A one-dimensional cluster A₂BC with contact forces

The real line holds two bosons A of mass 2, one particle B of mass 9 and a fixed centre C. H = Σpᵢ²/2mᵢ + Σgᵢⱼδ(xᵢ − xⱼ) over six pairs (ħ = 1), where g(AA) = −3, g(AB) = −2, g(AC) = −2 and g(BC) = −2. Is A₂BC stable, and where is the bottom E of its spectrum?

Decimal bounds, including those on the margin of stability, are rounded outwards (lower ones down, upper ones up). Percentages come from the printed bounds.

A pair of reduced mass μ has the cusp exp(−κ|x|), with κ = −μg: κ(AA) = 3 × 1 = 3, κ(AB) = 2 × 18/11 = 36/11, κ(AC) = 2 × 2 = 4 and κ(BC) = 2 × 9 = 18. So A₂ is bound at −½ × 3 × 3 = −9/2, AB is bound at −½ × 36/11 × 2 = −36/11, AC is bound at −½ × 4 × 2 = −4 and BC is bound at −½ × 18 × 2 = −18.

Share each particle's kinetic energy equally among its attractive pairs (three for A, three for B), which then have reduced masses μ(AA) = 3, μ(AB) = 54/11, μ(AC) = 6 and μ(BC) = 27. That gives E ≥ −Σμg²/2 = −2445/22 ≥ −111.1364.

Barta: E is at least the least Hψ/ψ of any positive ψ. The product ψ of the six cusps cancels every δ, and decays in each gap at the rate a = Σκ of the pairs spanning it. With vᵢ = −∂ᵢ ln ψ/mᵢ, the six orderings up to reflection have
ordering | a | v | Hψ/ψ = −Σ½mv² | probability
AABC | 113/11, 160/11, 26 | −113/22, −47/22, −14/11, 0 | −12769/484 − 2209/484 − 882/121 = −9253/242 | 0.2157
AACB | 113/11, 160/11, 270/11 | −113/22, −47/22, 0, 30/11 | −12769/484 − 2209/484 − 4050/121 = −15589/242 | 0.2285
ABAC | 113/11, 311/11, 26 | −113/22, −2, 25/22, 0 | −12769/484 − 18 − 625/484 = −11053/242 | 0.1110
ABCA | 113/11, 311/11, 113/11 | −113/22, −2, 0, 113/22 | −12769/484 − 18 − 12769/484 = −17125/242 | 0.2809
ACAB | 113/11, 311/11, 270/11 | −113/22, 0, 41/22, 30/11 | −12769/484 − 1681/484 − 4050/121 = −15325/242 | 0.1175
BAAC | 270/11, 311/11, 26 | −30/11, −41/22, 25/22, 0 | −4050/121 − 1681/484 − 625/484 = −9253/242 | 0.0464
The least value, in ABCA, proves E ≥ −17125/242 ≥ −70.7645. The probabilities go as 1/Πa, and averaging with their unrounded values gives E ≤ −57.1284.

The v need not be a gradient. Squaring ∂ᵢ + mᵢvᵢ proves E ≥ −max Σ½mv² whenever the separation speeds of two neighbours, before and after their exchange, add up to at least −2g: 6 for AA, 4 for AB, 4 for AC and 4 for BC. The centre C keeps v = 0. The optimum rounds to this, with v reversed and negated in mirror images.
ordering | v | Σ½mv²
AABC | −6.08, −3.08, −1.65, 0 | 58.70405
AACB | −5.32, −2.32, 0, 2.35 | 58.53605
ABAC | −5.67, −2.42, 0.15, 0 | 58.5252
ABCA | −4.83, −2, 0, 4.15 | 58.5514
ACAB | −4.37, 0, 1.68, 2.85 | 58.47055
BAAC | −3.38, −2.63, 0.37, 0 | 58.4636
In ABCA, for instance, AB has 2.83 + 1.17 = 4 with BACA, BC has 2 + 2 = 4 with ACBA and CA has 4.15 − 0.15 = 4 with ABAC. Hence E ≥ −58.70405.

For an upper bound, let the rate in a gap depend freely on the two groups that it separates: a = 9.9 for A–ABC, 24.4 for B–A₂C, 28.7 for C–A₂B, 15.1 for A₂–BC and 28.7 for AB–AC.
ordering | probability | v | Σ½mv² | contacts Σga
AABC | 0.1976 | −4.95, −2.6, −68/45, 0 | 41.54 | −29.7 − 30.2 − 57.4 = −117.3
AACB | 0.2325 | −4.95, −2.6, 0, 122/45 | 64.34 | −29.7 − 30.2 − 48.8 = −108.7
ABAC | 0.1040 | −4.95, −94/45, 0, 0 | 44.14 | −19.8 − 57.4 − 57.4 = −134.6
ABCA | 0.3014 | −4.95, −94/45, 0, 4.95 | 68.64 | −19.8 − 57.4 − 19.8 = −97
ACAB | 0.1223 | −4.95, 0, 2.15, 122/45 | 62.20 | −19.8 − 57.4 − 48.8 = −126
BAAC | 0.0422 | −122/45, −2.15, 0, 0 | 37.70 | −48.8 − 86.1 − 57.4 = −192.3
The unrounded entries give E ≤ −57.5654, and sums of 3, 8 and 24 such functions, with identical particles told apart and then symmetrized, give −57.6756, −57.8949 and −58.0274 (1.2 s).

Against E ≤ −58.0274, relative gaps are 92% for shared kinetic energy, 22% for Barta and 0.91% for the unrounded v, whose bound is −58.5561 (10 ms). Uncertified, the optimum's multipliers (and the trial state) give probability 0.345 (0.321) to ABCA, 0.247 (0.239) to AACB and 0.158 (0.178) to AABC, the trial state's three likeliest orderings, while ⟨δ⟩ is 5.71 (5.57) for AA, 7.22 (7.09) for AB, 7.77 (7.70) for AC and 20.02 (20.04) for BC.

The same bound on the fragments gives thresholds of at least −31.3274 for A + ABC, −45/2 for A₂ + BC, at least −17.4587 for B + A₂C, at least −15.0343 for C + A₂B and −80/11 for AB + AC. So A₂BC is stable, by at least 26.7000, or about 46% of |E|.